Is there a complete gap above band 2 of a hexagonal lattice with space group P6₃22?

An atom in the infinite continuum has H = −∇² + V with

V = −1.5 [sin x − sin y − sin(x − y)] sin z + 0.8 [sin(2x − y) − sin(x − 2y) − sin(x + y)] cos z.

The coordinates are the phases bᵢ·r of the cell's reciprocal basis, so ∇² = ∂x² + ∂x∂y + ∂y² + 0.5∂z², with energies in units of ħ²b₁²/2m. Reciprocal vectors G = (h, j, l) have integer entries, and |G|² = h² + hj + j² + 0.5l². Bound Δ = min E₃(k) − max E₂(k), over the whole Brillouin zone of the primitive cell.

Bounds are rounded outwards (lower ones down, upper ones up), and squared distances are rounded up. Percentages and bounds on Δ come from the printed numbers, unless marked “before rounding” or “by slope”.

Term by term V ≥ −(1.5×3 + 0.8×3) = −6.9, and subdividing the cell proves V ≥ v = −3.9. Treated as separate oscillators (uncertified), the wells give Δ ≈ 1.8.

well at (in units of π) | per primitive cell | V | curvatures κ | quanta √(2κ) | lowest level
(2/3, 4/3, 1/2) | 2 | −3.90 | 1.95, 1.95, 1.95 | 1.97, 1.97, 1.97 | −0.95
(0, 2/3, 0) | 6 | −2.08 | 0.178, 3.12, 3.98 | 0.597, 2.50, 2.82 | 0.88

Symmetry and time reversal leave 1/24 of the zone, a polyhedron with corners Γ = (0, 0, 0), A = (0, 0, 1/2), M = (1/2, 0, 0), K = (1/3, 1/3, 0), L = (1/2, 0, 1/2) and H = (1/3, 1/3, 1/2), where |k|² ≤ 11/24. Plane waves up to a cutoff give upper bounds. On the rest H(k) ≥ d(G) = (|G| − |k|max)² − 3.9. If every d exceeds 0.1, subtracting Σ V|G⟩⟨G|V/(d − 0.1) over them (Schur) gives a lower matrix, whose levels below 0.1 are lower bounds at every k. Where a coarse search puts the edges, the two matrices give:

G² up to | waves | least d | E₂ at Γ | E₃ at K
2 | 23 | (√3 − 0.677)² − 3.9 ≈ −2.8 | ≤ −0.79, no lower bound | ≤ 0.20, no lower bound
4.5 | 73 | (√5 − 0.677)² − 3.9 ≈ −1.5 | ≤ −1.20, no lower bound | ≤ −0.07, no lower bound
7.5 | 157 | (√8 − 0.677)² − 3.9 ≈ 0.7 | [−1.299, −1.244] | [−0.219, −0.120]
11.5 | 273 | (√12 − 0.677)² − 3.9 ≈ 3.9 | [−1.2531, −1.2514] | [−0.1411, −0.1360]
16 | 443 | (√16.5 − 0.677)² − 3.9 ≈ 7.6 | [−1.25203, −1.25193] | [−0.13853, −0.13819]

With 443 waves, the symmetry points and corners show that Δ ≤ −0.13 + 1.26 = 1.13:

k | levels for V = 0 | lower bands, roughly | E₂ | E₃
Γ | 0, 1/2 (×2) | −1.3 | [−1.26, −1.25] | [−0.09, −0.08]
A | 1/8 (×2), 9/8 (×14) | −1.3 | [−1.28, −1.27] | [0.03, 0.04]
M | 1/4 (×2), 3/4 (×6) | −1.3 | [−1.27, −1.26] | [−0.11, −0.10]
K | 1/3 (×3) | −1.3 | [−1.28, −1.27] | [−0.14, −0.13]
L | 3/8 (×4) | −1.3 | [−1.28, −1.27] | [−0.09, −0.08]
H | 11/24 (×6) | −1.3 | [−1.28, −1.27] | [−0.04, −0.03]

In between, use that H(k) − |k|² is affine in k. Cut the domain into eight cells and freeze the two lowest states of each centre. Their top Ritz value is at least E₂ and convex in k, so the corners prove E₂ ≤ −1.14:

corners (worst 6 cells) | top Ritz value there
Γ, A, L, (1/6, 1/6, 1/4) | −1.15, −1.22, −1.14, −1.24
(1/6, 1/6, 1/4), A, L, H | −1.24, −1.16, −1.22, −1.19
Γ, M, (1/4, 0, 1/4), (1/6, 1/6, 1/4) | −1.17, −1.18, −1.25, −1.24
Γ, M, (1/6, 1/6, 0), (1/6, 1/6, 1/4) | −1.17, −1.19, −1.24, −1.23
(1/6, 1/6, 1/4), M, L, H | −1.22, −1.19, −1.23, −1.21
(1/6, 1/6, 1/4), M, K, H | −1.22, −1.20, −1.23, −1.20

For E₃, cut the domain afresh, and in each cell add to the lower matrix a large multiple of the projector on the centre's two lowest states. That has rank two, so the least eigenvalue μ is still at most E₃. For any point c, μ − |k − c|² is concave in k, so its least value at the corners bounds the whole cell. With rounded entries this gives E₃ ≥ −0.24:

corners (worst 6 cells) | μ there | c | squared distance to c | least difference
Γ, M, K, (1/6, 1/6, 1/4) | −0.10, −0.14, −0.18, −0.08 | (0.21, 0.21, 0) | 0.14, 0.07, 0.05, 0.04 | −0.24
Γ, M, (1/4, 0, 1/4), (1/6, 1/6, 1/4) | −0.11, −0.16, −0.07, −0.07 | (0.3, 0, 0) | 0.09, 0.04, 0.04, 0.06 | −0.20
(1/4, 0, 1/4), A, L, (1/6, 1/6, 1/4) | −0.07, −0.01, −0.15, −0.07 | (0.39, 0, 0.5) | 0.06, 0.16, 0.02, 0.08 | −0.17
(1/4, 0, 1/4), M, L, (1/6, 1/6, 1/4) | −0.08, −0.13, −0.13, −0.07 | (0.5, 0, 0.25) | 0.07, 0.04, 0.04, 0.09 | −0.17
(1/6, 1/6, 1/4), A, L, H | −0.07, −0.03, −0.12, −0.10 | (0.28, 0.13, 0.5) | 0.05, 0.14, 0.04, 0.06 | −0.17
(1/6, 1/6, 1/4), M, K, H | −0.09, −0.12, −0.15, −0.09 | (0.39, 0.23, 0.13) | 0.08, 0.05, 0.02, 0.08 | −0.17

Conversely, E₂ ≥ −1.25203 at Γ and E₃ ≤ −0.13819 at K, so Δ ≤ 1.11384. The slack is the distance to that, as a share of its size. Now bisect the worst cell repeatedly, each half keeping its parent's bound if that is better. Here the corner values and distances aren't rounded. For comparison, the last column uses only that √(E + 3.9) has slope at most 1 in k, with at least as many cells.

cells | max E₂ ≤ | min E₃ ≥ | Δ ≥ | slack | time | Δ ≥, by slope
3 + 3 | −1.06 | −0.27 | 0.79 | 29% | 1.5 s | −1.84
8 + 8 | −1.14 | −0.23 | 0.91 | 18% | 5.1 s | −1.21
40 + 40 | −1.230 | −0.144 | 1.086 | 2.5% | 35 s | −0.19
200 + 200 | −1.2494 | −0.1386 | 1.1108 | 0.27% | 160 s | 0.44

So 1.1108 ≤ Δ ≤ 1.11384, and the gap is complete. Before rounding, the cutoff's uncertainty in the two levels behind the upper bound makes up 14% of this interval. Discarding the cells whose bounds rule them out puts the minimum within 0.045 of K, up to symmetry. The oscillator estimate is about 1.6 times the gap.

The same proof at other depths gives:

V scaled by | max E₂ | min E₃ | Δ
0.25 | [0.30, 0.31] | [0.30, 0.31] | [−0.01, 0.01]
0.5 | [−0.14, −0.12] | [0.22, 0.23] | [0.34, 0.37]
0.75 | [−0.67, −0.66] | [0.08, 0.09] | [0.74, 0.76]
1 | [−1.25203, −1.2494] | [−0.1386, −0.13819] | [1.1108, 1.11384]